A Delsarte–Yudin test of a cyclic code of length 31 and dimension 6 over GF(2) as a ground state of 1/(r² + 1) on S³⁰

N = 64 classical particles lie on the unit sphere in ℝ³¹, and r is the chord between two. The energy E sums 1/(r² + 1) over all 2016 pairs, and E₀ is its minimum. The candidate is the sequences of length 31 over GF(2) that obey the linear recurrence with characteristic polynomial z⁶ + z⁵ + z⁴ + 1, with each symbol replaced by ±1 and the whole vector normalized.

Bounds are rounded outwards (lower ones down, upper ones up). Unlike other decimals, differences from a bound (also as percentages) use its printed value.

Words that differ in w places have the inner product 1 − (2/31)w. The code is linear, and listing it gives each word's partners as 31 at w = 15, 31 at w = 16, 1 at w = 31.

With t = x·y = 1 − r²/2, a pair has f(t) = 1/(3 − 2t). The zonal polynomials of S³⁰ are P₁ = t, P₂ = (31t² − 1)/30, P₃ = (11t³ − t)/10, P₄ = (385t⁴ − 66t² + 1)/320, … Decimals are calculated from unrounded values, and then rounded.
t | partners n | f | P₂ | P₃ | P₄
−1 | 1 | 1/5 | 1 | −1 | 1
−1/31 | 31 | 31/95 | −1/31 | 95/29791 | 2689/923521
1/31 | 31 | 31/91 | −1/31 | −95/29791 | 2689/923521
So E/N = ½ Σ n f = 36095/3458. The candidate's structure factors S_k = 1 + Σ n P_k are S₁ = 0, S₂ = 0, S₃ = 0, S₄ = 64960/29791, so it's a 3-design. Any configuration's S_k are sums of squares, and for h = Σ c_k P_k,
2E/N = 64c₀ − h(1) + Σ n (f − h) + Σ_(k≥1) c_k S_k.
A bound needs h ≤ f and c₁, c₂, … ≥ 0.

Interpolating f at its own −1, −1/31, −1/31, 1/31, 1/31 gives Newton coefficients 1/5, 62/475, 3844/45125, 0.0580385376, 0.0395427399, and h = 0.338230007 + 0.231209161 P₁ + 0.149982324 P₂ + 0.0898698635 P₃ + 0.0328666929 P₄. It proves E₀/N ≥ 10.40228, and misses the candidate by (c₄S₄)/2 ≈ 0.0358.

In an ideal 3-design, the 63 partners would have Σt = −1, Σt² = 33/31, Σt³ = −1. Gauss quadrature puts them at the roots of 496t² + 465t − 1, that is at −0.9396, 0.0021, with weights 1.21, 61.79. Let h touch f nearby. The divided differences of f at −9/10, −9/10, 0, 0 are
order 0: 5/24, 5/24, 1/3, 1/3
order 1: 25/288, 5/36, 2/9
order 2: 25/432, 5/54
order 3: 25/648
Newton's products expand as
t + 9/10 = 9/10 + P₁
(t + 9/10)² = 2611/3100 + (9/5) P₁ + (30/31) P₂
(t + 9/10)²t = 9/155 + (991/1100) P₁ + (54/31) P₂ + (10/11) P₃
So h = 4519/13392 + (1609/7128) P₁ + (275/2232) P₂ + (125/3564) P₃. The slack f − h = (25/648)(t + 9/10)²t²/(3/2 − t) is nonnegative on [−1, 1). Hence E₀/N ≥ (64c₀ − h(1))/2 = (64 × 4519/13392 − 935/1296)/2, and
10.437363 ≤ E₀/N ≤ 10.438115.

These bounds differ by 0.000752, which is 0.34% of the 0.219 saved over random positions. Of the slack, 10.3% comes from t = −1, 40.7% from t = −1/31 and 49.0% from t = 1/31. The best of 100 numerical descents has the candidate's energy, to 0.01% of the gap, so its optimality is left open here.

Lower degrees give 10.390 (degree 1, contacts at −0.016) and 10.4362 (degree 2, contacts at −1, 0.001).